14 spin-polarized electrons on Haldane's sphere at 2l = 26 with V₁ and V₃ repulsion

N = 14 spin-polarized electrons share the 27 orbitals of one Landau level on a sphere, a finite shell with l = 13. That is the value 2l = 2 N − 2 of the composite-fermion liquid ν = 1/2 state. With n_m the number of pairs of angular momentum 2l − m (m odd), and Haldane's pseudopotentials V_m as coefficients,
H = n₁ + n₃.
Bound the ground-state energy E.

Bounds are rounded outwards (lower ones down, upper ones up), and the certificate's constant down. Gaps come from the printed numbers, and the shares of the excess are rounded to sum to 100%.

The 13 numbers n_m ≥ 0 sum to 91. Spread evenly over the pair states they give 25.41, the mean energy of all 2.0×10⁷ states. The occupations 001111111000000000111111100 of the L_z orbitals give E ≤ 20.37. An unrestricted determinant (0.2 s) gives E ≤ 20.26. The best vector in 381,676 occupation states (86 s) gives E ≤ 18.56. Gaps to the best upper bound are given as shares of the 6.85 gained below that mean.

Minimizing ⟨H⟩ over mean n_m, under conditions that every state obeys, bounds E from below. The rank-k density multipole has the square G_k = 14 + 2 Σ R_k(m) n_m ≥ 0, where the 6j symbol in R_k(m) = 27(−1)^m{13 13 26−m; 13 13 k} makes it a polynomial in x = (26 − m)(27 − m)/364 − 1: R₁ = x, R₂ = (1092 x² + 3 x − 364)/725. The 13 holes form h_m = n_m − (1/27) w_m ≥ 0 pairs in a channel of w_m states, so n₁ ≥ 17/9, n₃ ≥ 47/27, n₅ ≥ 43/27 and so on.
The G_k with k ≤ 2 leave the bound at the trivial 0.
With G₁, …, G₃ alone, the minimum 8.26 has n₁ ≈ 8.26, n₅ ≈ 44.84, n₁₅ ≈ 25.70 and n₁₇ ≈ 12.20, where R₃ ≈ 0.049, −0.364, 0.314, 0.068 and G₁ = G₂ = G₃ = 0. Dually, with rounded multipliers, every V_m ≥ 0.2153 + 0.6193 R₁ + 0.6517 R₂ + 0.3484 R₃, and Σ R_k n_m ≥ −7, so E ≥ 91·0.2153 − 7·1.6194 ≥ 8.25.
With G₁, …, G₄ alone, the minimum 8.93 has n₁ ≈ 8.93, n₅ ≈ 42.46, n₁₃ ≈ 10.09, n₁₅ ≈ 25.05 and n₂₅ ≈ 4.46, where R₄ ≈ −0.256, 0.111, −0.285, −0.430, 0.945 and G₁ = G₂ = G₃ = G₄ = 0. Dually, again with rounded multipliers, every V_m ≥ 0.2402 + 0.6136 R₁ + 0.6728 R₂ + 0.4298 R₃ + 0.1311 R₄, so E ≥ 91·0.2402 − 7·1.8473 ≥ 8.92.
With G₁, …, G₈ alone, the minimum 10.72 has n₁ ≈ 10.73, n₅ ≈ 32.99, n₉ ≈ 15.45, n₁₁ ≈ 7.44, n₁₇ ≈ 18.20, n₁₉ ≈ 3.68 and n₂₅ ≈ 2.51, where R₈ ≈ −0.301, −0.273, 0.127, −0.272, 0.226, −0.232, 0.802 and G₁ = G₂ = G₃ = G₆ = G₇ = G₈ = 0.
With G₁, …, G₁₀ alone, the minimum 11.35 has n₁ ≈ 11.36, n₅ ≈ 29.62, n₇ ≈ 0.259, n₉ ≈ 23.55, n₁₅ ≈ 11.04, n₁₇ ≈ 5.51, n₂₁ ≈ 7.43 and n₂₃ ≈ 2.23, where R₉ ≈ −0.197, 0.0003, 0.210, −0.254, −0.028, −0.329, 0.422, 0.068 and G₁ = G₂ = G₃ = G₆ = G₇ = G₈ = G₉ = 0.
Each row gives the bound, and the multipole that its minimum violates most, both from unrounded n_m.
conditions | E ≥ | gap | worst multipole | time
G_k, k ≤ 2 | 0.00 | 271% | G₃ = −70 | <1 ms
G_k, k ≤ 3 | 8.26 | 150% | G₇ = −29 | <1 ms
G_k, k ≤ 4 | 8.93 | 141% | G₇ = −40 | <1 ms
G_k, k ≤ 5 | 8.93 | 141% | G₇ = −40 | <1 ms
G_k, k ≤ 6 | 8.93 | 141% | G₇ = −40 | 1 ms
G_k, k ≤ 8 | 10.72 | 114% | G₉ = −14 | 2 ms
G_k, k ≤ 10 | 11.35 | 105% | G₁₃ = −9.1 | 4 ms
G_k, k ≤ 12 | 11.35 | 105% | G₁₃ = −9.1 | 3 ms
G_k, k ≤ 16 | 11.85 | 98% | all ≥ 0 | 5 ms
all G_k, holes | 12.36 | 91% | all ≥ 0 | 10 ms

A rounded certificate for the full linear program subtracts
0.403 G₁ + 0.361 G₂ + 0.149 G₃ + 0.089 G₆ + 0.164 G₇ + 0.129 G₈ + 0.037 G₉ + 0.025 G₁₃ + 0.044 G₁₄ + 0.022 G₁₅ + 0.267 h₃ + 0.047 h₁₃
from H, leaving the constant −19.4103 and pair energies ≥ 0.3485. So E ≥ 91·0.3485 − 19.4103 ≥ 12.30. The best trial state's excess of 6.26 over that sits, by unrounded values, in h₃ (25%), G₃ (13%), G₇ (13%), G₈ (11%), G₂ (10%) and G₆ (9%), with the other 19% in smaller terms. The unrounded certificate, which isn't printed, proves the stronger 12.36.

For cubic O, O†O + OO† has no three-body part, so it constrains the n_m too. Its positivity for O = a†a†a† (T1: 35 blocks up to 5×5, 50 ms) gives 15.54 (gap 44%). Adding O = a†a†a (T2: 39 blocks up to 13×13, 0.1 s) gives 17.07 (gap 22%). In all, 17.07 ≤ E ≤ 18.56, with the lower bound from the run with T2, whose own certificate isn't printed.

The mean n_m for m ≤ 19 at each optimum, and the structure factor from all the unrounded n_m (uncertified):
m | x | spread evenly | linear program | + T1, T2 | best trial
1 | 0.79 | 13.22 | 10.63 | 11.09 | 11.05
3 | 0.52 | 12.19 | 1.74 | 5.98 | 7.51
5 | 0.27 | 11.15 | 27.33 | 17.40 | 15.60
7 | 0.04 | 10.11 | 7.35 | 10.96 | 10.92
9 | −0.16 | 9.07 | 11.18 | 11.76 | 11.01
11 | −0.34 | 8.04 | 7.44 | 8.45 | 8.55
13 | −0.50 | 7.00 | 1.00 | 5.00 | 5.91
15 | −0.64 | 5.96 | 5.65 | 4.58 | 5.14
17 | −0.75 | 4.93 | 7.29 | 4.53 | 4.78
19 | −0.85 | 3.89 | 8.31 | 3.79 | 3.95
G_k/14 for k = 1, …, 12, linear program: 0, 0, 0, 1.31, 1.79, 0, 0, 0, 0, 2.14, 1.48, 1.13.
+ T1, T2: 0.01, 0.09, 0.23, 1.52, 0.64, 0.41, 0.25, 0.31, 0.51, 1.06, 1.10, 0.75.
Best trial: 0.02, 0.12, 0.39, 1.21, 0.66, 0.46, 0.35, 0.38, 0.54, 0.92, 0.92, 0.70.

Adding ⟨H⟩ ≤ 18.56 and extremizing each quantity proves that every ground state has 9.22 ≤ ⟨n₁⟩ ≤ 12.66, 5.61 ≤ ⟨n₃⟩ ≤ 9.34, 5.04 ≤ ⟨G₄⟩ ≤ 26.16 and G₁ ≤ 4.02. As L(L + 1) = 182 G₁, its angular momentum is L ≤ 26, out of a possible 91.